Raising a lower bound with cutting planes, one fixed square at a time: one C–O π bond and one Zn–C σ bond of ZnO(CO)₅

ZnO(CO)₅, octahedral at the metal. Bond lengths in Å: Zn–C7 1.82; C7–O8 1.15. We keep 4 electrons in 4 localized RHF/6-31G orbitals, and freeze the other 104. Filled in the mean field: 1 = σ(Zn–C7), 2 = π(C7–O8). Empty: 3 = π*(C7–O8), 4 = σ*(Zn–C7).

Let a_p and b_p remove an up and a down electron from orbital p, and E_pq = a_p†a_q + b_p†b_q. Then H = Σ h_pq E_pq + ½ Σ (pq|rs) (E_pq E_rs − δ_qr E_ps) is defined by these rounded integrals, with h_pq = h_qp and (pq|rs) = (qp|rs) = (rs|pq). Any others are set to zero. That can drop small repulsion integrals. With that and the rounding, this H is only a model of the active space. Energies are in millihartree.
h11 = −2145, h22 = −2025, h33 = −1729, h44 = −523, h14 = 189, h23 = −84, h24 = −2, h34 = 1
(11|11) = 669, (11|22) = 377, (11|33) = 518, (11|44) = 349, (22|22) = 622, (22|33) = 531, (22|44) = 236, (33|33) = 582, (33|44) = 289, (44|44) = 261
(12|12) = 22, (13|13) = 73, (14|14) = 48, (23|23) = 154, (24|24) = 4, (34|34) = 10
(11|14) = −103, (11|23) = 117, (22|14) = −45, (22|23) = −111, (33|14) = −82, (33|23) = 23, (44|14) = −24, (44|23) = 44
(12|13) = 39, (12|24) = −3, (12|34) = −10, (13|24) = −7, (13|34) = −18, (14|23) = −29, (24|34) = 5

E₀ is the lowest energy of this finite-basis H for 4 electrons with total spin 0. ⟨H⟩ is linear in the moments γ_pq = ⟨E_pq⟩ and Γ(pq|rs) = ⟨E_pq E_rs⟩ − δ_qr γ_ps, the spin-free one- and two-electron reduced density matrices (RDMs). As H is real, we can take the state to be real, with γ_pq = γ_qp and Γ(pq|rs) = Γ(rs|pq) = Γ(qp|sr). Minimizing ⟨H⟩ over all values of the moments that meet a chosen set of necessary conditions is a semidefinite program, and gives a lower bound (the variational 2-RDM method, or bootstrap).

Our operators are the excitations E_pq, the triplet excitations M_pq = √6 b_p†a_q, the singlet pairs S_pq = b_q a_p + b_p a_q, the triplet pairs T_pq = √6 a_q a_p, the hole pairs S† and T†, and c_p = √2 a_p and c†. The square roots only clear fractions. Averaging a state over all directions of its spin leaves γ and Γ unchanged, so we always do so, for trial states too. Then γ and Γ determine the averages of our operators' products. Normal ordering gives
⟨M_pq†M_rs⟩ = 3δ_pr γ_qs − Γ(qp|rs) − 2Γ(qs|rp)
⟨S_pq†S_rs⟩ = Γ(pr|qs) + Γ(ps|qr)
⟨T_pq†T_rs⟩ = Γ(pr|qs) − Γ(ps|qr)

The N-representability conditions that we impose are:
- Sum rules, two for the number of electrons and one for the total spin: Σ γ_pp = 4, Σ_r Γ(pq|rr) = 3γ_pq and Σ_r Γ(pr|rq) = 0.
- Box bounds: 0 ≤ γ_pp ≤ 2, 0 ≤ Γ(pp|qq) ≤ 4, and any other γ is within ±1 and Γ within ±2.
- ⟨A†A⟩ ≥ 0 for each single operator A above.
- The square O†O has ⟨O†O⟩ ≥ 0 for every real combination O of the operators in a chosen basis, so that their moment matrix ⟨A†B⟩ is positive semidefinite. It has a block for each type of operator, and the constant 1 counts as type E. Complete blocks give the P (S, T), Q (S†, T†) and G (E, M) conditions.

This H is small enough to diagonalize, so we do that first. To make a trial state, we take the main kets of the exact lowest state, and optimize and round their amplitudes. This trial state, which we don't normalize, gives an upper bound. In its kets, pq creates the singlet pair a_p†b_q† + a_q†b_p†, and pp creates a_p†b_p†.
ψ = 100|11 22⟩ − 15|11 33⟩ − 6|22 33⟩ + 3|11 23⟩ + 2|14 23⟩ − 2|22 44⟩ + |13 24⟩
Its energy is U ≈ −5615.441, and its correlation energy, counted from its first ket, is 30. The orbitals hold 1.99, 1.95, 0.05 and 0.00 electrons, each rounded separately. By the gap we mean U minus the lower bound, and by a gain or loss a rise or fall of the lower bound. We also solve with complete blocks beforehand, and use that bound and E₀ to judge our progress and decide when to stop.

We start with these operators in the basis:
Complete blocks: E, S†
The bound is then −5616.654.

Instead of enlarging the basis, we now add cutting planes: single conditions ⟨O†O⟩ ≥ 0, in which O has up to 5 terms with fixed coefficients. The most violated cut on a few operators is the lowest eigenvector of their moment matrix at the minimizer. We also try 1 − θ times that matrix plus θ times the trial state's, which favours an O that nearly annihilates ψ. The eigenvectors are scaled and rounded to integers.

If the square averages to −v at the minimizer and to s in ψ, then moving the minimizer a fraction v/(v + s) of the way to ψ satisfies the cut. So its gain has the ceiling gap × v/(v + s). At each step we search all the operators, in the basis or not, for small sets that give a violated cut, and shortlist up to ten by cheap estimates that use ψ. We make their cuts for θ = 0, 0.5, 0.8 and 0.95, and discard any that the minimizer satisfies. We try the rest by solving again, and keep the best. Those that we show or work through are picked afterwards: the winner, and a random sample that favours cuts from the same set. Choices are made before rounding, and ties or very near ties are broken arbitrarily. Gains, losses and computed bounds follow from the rounded gaps, so a very small gain or loss shows as zero. Moments, matrix entries, weights and other diagnostics are each rounded from unrounded values, so they can disagree in the last digits, or show as zero when small. Numbers are computed in floating point unless they are called proved. Proved bounds are rounded outwards, and the windows between them come from the printed numbers, as do percentages. By the minimizer we mean the optimal moments, taken near their analytic centre if they aren't unique.

The dual solution is a certificate: it writes ⟨H⟩ as the bound plus nonnegative terms, such as weighted squares. A term's slack is its value in ψ, so the slacks add up to the gap and show where the bound, or ψ, falls short. In a tight certificate, an operator's square can therefore have a large weight only if the operator nearly annihilates ψ. A certificate's split into squares isn't unique, so squares that we quote in different places can come from different splits.

Step 1. The gap is 1.213. We try 11 cuts, and show 5.
Terms with most slack, taking at most one from each block: the square of E14 − 0.21 E33 − 0.2 E23 + 0.61 + … with weight 313 has 0.30; the square of S11† + 0.53 S13† + 0.47 S12† + 0.42 S22† + … with weight 125 has 0.15; the square of M34 with weight 42 has 0.12.
The minimizer has Γ(13|42) = −0.0011 (0.0000 in ψ; coefficient −14 in ⟨H⟩, counting every term with this moment) and Γ(11|44) = 0.00087 (0.00117 in ψ). For A = T14, B = T23 and C = T12,
⟨A†A⟩ = Γ(11|44) − Γ(14|41) = 0
⟨A†B⟩ = Γ(12|43) − Γ(13|42) = 0.0043, ⟨B†B⟩ = Γ(22|33) − Γ(23|32) = 0.01954
⟨A†C⟩ = Γ(11|24) − Γ(12|41) = 0.07, ⟨B†C⟩ = Γ(12|23) − Γ(13|22) = 0.00, ⟨C†C⟩ = Γ(11|22) − Γ(12|21) = 5.83
In ψ, these entries are 0.000583; 0.0035, 0.0216; 0, 0, 5.83.
θ | O | ⟨O†O⟩ | in ψ | ceiling | gain
0 | 5A − B | −0.023 | 0.0012 | 1.15 | 0.071
0.5 | 40A − 7B | −1.5 | 0.03 | 1.19 | 0.088
0.95 | 6A − B | −0.032 | 0.0006 | 1.19 | 0.094
0.5 | 12 S33 + 12 S44 + 2 S22 + S11 | −5.8 | 0.46 | 1.12 | 0.056
0.95 | 6 T23† − T14† | −0.032 | 0.0006 | 1.19 | 0.094
We keep the square of 6 T14 − T23. Since T23 takes an electron from the nearly empty π*(C7–O8), it nearly annihilates ψ, and its square averages to only 0.022 there.

Step 2. The gap is 1.119. We try 16 cuts, and show 7.
The minimizer has Γ(34|34) = −0.009 (0.002 in ψ; coefficient 10 in ⟨H⟩). For A = S33, B = S44, C = S22 and D = S11,
⟨A†A⟩ = 2Γ(33|33) = 0.1033
⟨A†B⟩ = 2Γ(34|34) = −0.0187, ⟨B†B⟩ = 2Γ(44|44) = 0.0021
⟨A†C⟩ = 2Γ(23|23) = −0.601, ⟨B†C⟩ = 2Γ(24|24) = −0.011, ⟨C†C⟩ = 2Γ(22|22) = 3.90
⟨A†D⟩ = 2Γ(13|13) = −0.233, ⟨B†D⟩ = 2Γ(14|14) = −0.125, ⟨C†D⟩ = 2Γ(12|12) = 0.036, ⟨D†D⟩ = 2Γ(11|11) = 3.98
In ψ, these entries are 0.1014; 0.00466, 0.00155; −0.5828, 0, 3.90; −0.233, −0.0777, 0.035, 3.98.
θ | O | ⟨O†O⟩ | in ψ | ceiling | gain
0 | 11A + 11B + 2C + D | −6.9 | 0.83 | 1.00 | 0.149
0.5 | 12A + 12B + 2C + D | −8.5 | 0.46 | 1.06 | 0.161
0.8 | 14B + 13A + 2C + D | −11 | 0.3 | 1.09 | 0.163
0.95 | 33B + 21A + 3C + 2D | −41 | 1.0 | 1.09 | 0.169
0.8 | 10 M34 − M21 | −0.12 | 0.23 | 0.38 | 0.049
0 | 5 M34 − M43 | −0.12 | 0.30 | 0.32 | 0.025
0.5 | 11 S44 + 6 S33 + S22 | −2.0 | 1.4 | 0.66 | 0.067
We keep the square of 33 S44 + 21 S33 + 3 S22 + 2 S11. To see why S33 and S22 go together, note that S33|11 33⟩ = S22|11 22⟩. These kets have amplitudes −15 and 100 in ψ, so they cancel in S33 + 0.15 S22. Its square averages to 0.014 in ψ, against 0.10 for S33 alone.

Step 3. The gap is 0.950. We try 17 cuts, and show 6.
Slack in each block or other part of the certificate, leaving out any that rounds to zero: single operators 0.10, E 0.45, cuts 0.01, S† 0.39.
The minimizer has Γ(12|34) = 0.0066 (0.0099 in ψ; coefficient −20 in ⟨H⟩) and Γ(23|23) = −0.300 (−0.291 in ψ; coefficient 154 in ⟨H⟩). For A = M14, B = M23, C = M32 and D = M41,
⟨A†A⟩ = 3γ44 − 2Γ(11|44) − Γ(14|41) = 0.00543
⟨A†B⟩ = −2Γ(12|34) − Γ(14|32) = −0.00334, ⟨B†B⟩ = 3γ33 − 2Γ(22|33) − Γ(23|32) = 0.1401
⟨A†C⟩ = −2Γ(13|24) − Γ(14|23) = −0.0646, ⟨B†C⟩ = −3Γ(23|23) = 0.8998, ⟨C†C⟩ = 3γ22 − 2Γ(22|33) − Γ(23|32) = 5.824
⟨A†D⟩ = −3Γ(14|14) = 0.1785, ⟨B†D⟩ = −2Γ(13|24) − Γ(14|23) = −0.0646, ⟨C†D⟩ = −2Γ(12|34) − Γ(14|32) = −0.003, ⟨D†D⟩ = 3γ11 − 2Γ(11|44) − Γ(14|41) = 5.97
In ψ, these entries are 0.0029; −0.0099, 0.1317; −0.0583, 0.874, 5.83; 0.117, −0.058, −0.01, 5.97.
θ | O | ⟨O†O⟩ | in ψ | ceiling | gain
0 | 19A − 18B + 3C − D | −5.6 | 1.4 | 0.76 | 0.060
0.5 | 25A − 24B + 4C − D | −10 | 0.8 | 0.88 | 0.074
0.8 | 32A − 30B + 5C − D | −16 | 0.5 | 0.92 | 0.075
0.95 | 34A − 31B + 5C − D | −17 | 0.3 | 0.93 | 0.075
0.8 | 10 M34 − M21 | −0.12 | 0.23 | 0.33 | 0.037
0.8 | 40 S44 + S11 | −4.0 | 0.25 | 0.89 | 0.024
We keep the square of 34 M14 − 31 M23 + 5 M32 − M41. Note that M23|11 33⟩ = −M32|11 22⟩. These kets have amplitudes −15 and 100 in ψ, so they cancel in M23 − 0.15 M32. Its square averages to 0.0006 in ψ, against 0.13 for M23 alone.

Step 4. The gap is 0.875. We try 14 cuts, and show 8.
The minimizer has Γ(34|34) = 0.0038 (0.0023 in ψ; coefficient 10 in ⟨H⟩) and Γ(24|24) = 0.007 (0.000 in ψ; coefficient 4 in ⟨H⟩). For A = S44, B = S33 and C = S22,
⟨A†A⟩ = 2Γ(44|44) = 0.0003
⟨A†B⟩ = 2Γ(34|34) = 0.0076, ⟨B†B⟩ = 2Γ(33|33) = 0.105
⟨A†C⟩ = 2Γ(24|24) = 0.014, ⟨B†C⟩ = 2Γ(23|23) = −0.601, ⟨C†C⟩ = 2Γ(22|22) = 3.90
In ψ, these entries are 0.001554; 0.00466, 0.1014; 0, −0.5828, 3.90.
θ | O | ⟨O†O⟩ | in ψ | ceiling | gain
0 | 10A − 6B − C | −0.69 | 0.15 | 0.72 | 0.108
0.5 | 13A − 6B − C | −1.0 | 0.09 | 0.80 | 0.113
0.8 | 18A − 7B − C | −1.7 | 0.04 | 0.85 | 0.099
0.95 | 37A − 13B − 2C | −6.9 | 0.08 | 0.86 | 0.102
0.5 | 5 M34 + M12 | −0.024 | 0.062 | 0.244 | 0.031
0.8 | 40 M14 + 10 M33 − M41 | −4.5 | 0.82 | 0.74 | 0.042
0.5 | 11 M34 − M21 | −0.10 | 0.27 | 0.236 | 0.024
0.95 | 40 S44 + S11 | −5.1 | 0.25 | 0.83 | 0.090
We keep the square of 13 S44 − 6 S33 − S22. Since S33 takes an electron from the nearly empty π*(C7–O8), it nearly annihilates ψ, and its square averages to only 0.10 there.

Step 5. The gap is 0.762. We try 10 cuts, and show 4.
The minimizer has Γ(23|23) = −0.301 (−0.291 in ψ; coefficient 154 in ⟨H⟩). For A = M23 and B = M32,
⟨A†A⟩ = 3γ33 − 2Γ(22|33) − Γ(23|32) = 0.13901
⟨A†B⟩ = −3Γ(23|23) = 0.90427, ⟨B†B⟩ = 3γ22 − 2Γ(22|33) − Γ(23|32) = 5.823
In ψ, these entries are 0.1317; 0.8742, 5.831.
θ | O | ⟨O†O⟩ | in ψ | ceiling | gain
0 | 13A − 2B | −0.24 | 0.12 | 0.51 | 0.019
0.95 | 20A − 3B | −0.50 | 0.26 | 0.50 | 0.015
0.95 | 40 M14 − 9 M22 − M41 | −2.5 | 0.79 | 0.58 | 0.007
0.5 | 37 M14 + 14 M33 − M41 | −4.2 | 1.3 | 0.58 | 0.013
We keep the square of 13 M23 − 2 M32.

With 5 cuts, the bound is −5616.184 and the gap is 0.743. We stop here, because the gap meets our target of 0.749. We did try 9 more cuts, which would have gained up to 0.006, but we leave them out. These are the cuts' weights in the final certificate, and what each is now worth:
step | gain when added | weight now | loss if removed now
1 | 0.094 | 7.0 | 0.181
2 | 0.169 | 0.028 | 0.347
3 | 0.075 | 0.012 | 0.168
4 | 0.113 | 0.16 | 0.130
5 | 0.019 | 0.13 | 0.019
Putting the cuts' terms into the basis instead (10 more operators), so that the solver can choose the coefficients, leaves a gap of 0.713.

For comparison, we can always take the most violated cut that we find, with θ = 0. To offset the factors √6, we divide the violations in blocks M, T and T† by 3 before comparing them. That gives these cuts and gaps: 12 S33 + 12 S44 + 2 S22 + S11 → 1.157; 18 M23 − 16 M14 − 3 M32 + M41 → 1.059; 10 S44 − 6 S33 − S22 → 0.998; 20 S44 + 16 S14 − 9 S23 − 7 S33 − S22 → 0.991; 28 M14 − 20 M23 + 15 M33 + 3 M32 − M41 → 0.931. After as many cuts, the search above had 0.743.

Completing every block, which gives all of P, Q and G, would leave a gap of 0.584. Adding the T1 and T2 conditions as well, ⟨O†O + OO†⟩ ≥ 0 for every cubic O, would leave 0.287.

The sum-of-squares certificate for the conditions that we chose, rounded to rational numbers and verified in exact arithmetic, proves E₀ ≥ −5616.185.

With the trial state, we have proved −5616.185 ≤ E₀ ≤ −5615.441, a window of 0.744, or 2.5% of ψ's correlation energy. Our earlier diagonalization gave E₀ ≈ −5615.728, so the lower bound is off by 0.457 and the upper by 0.287.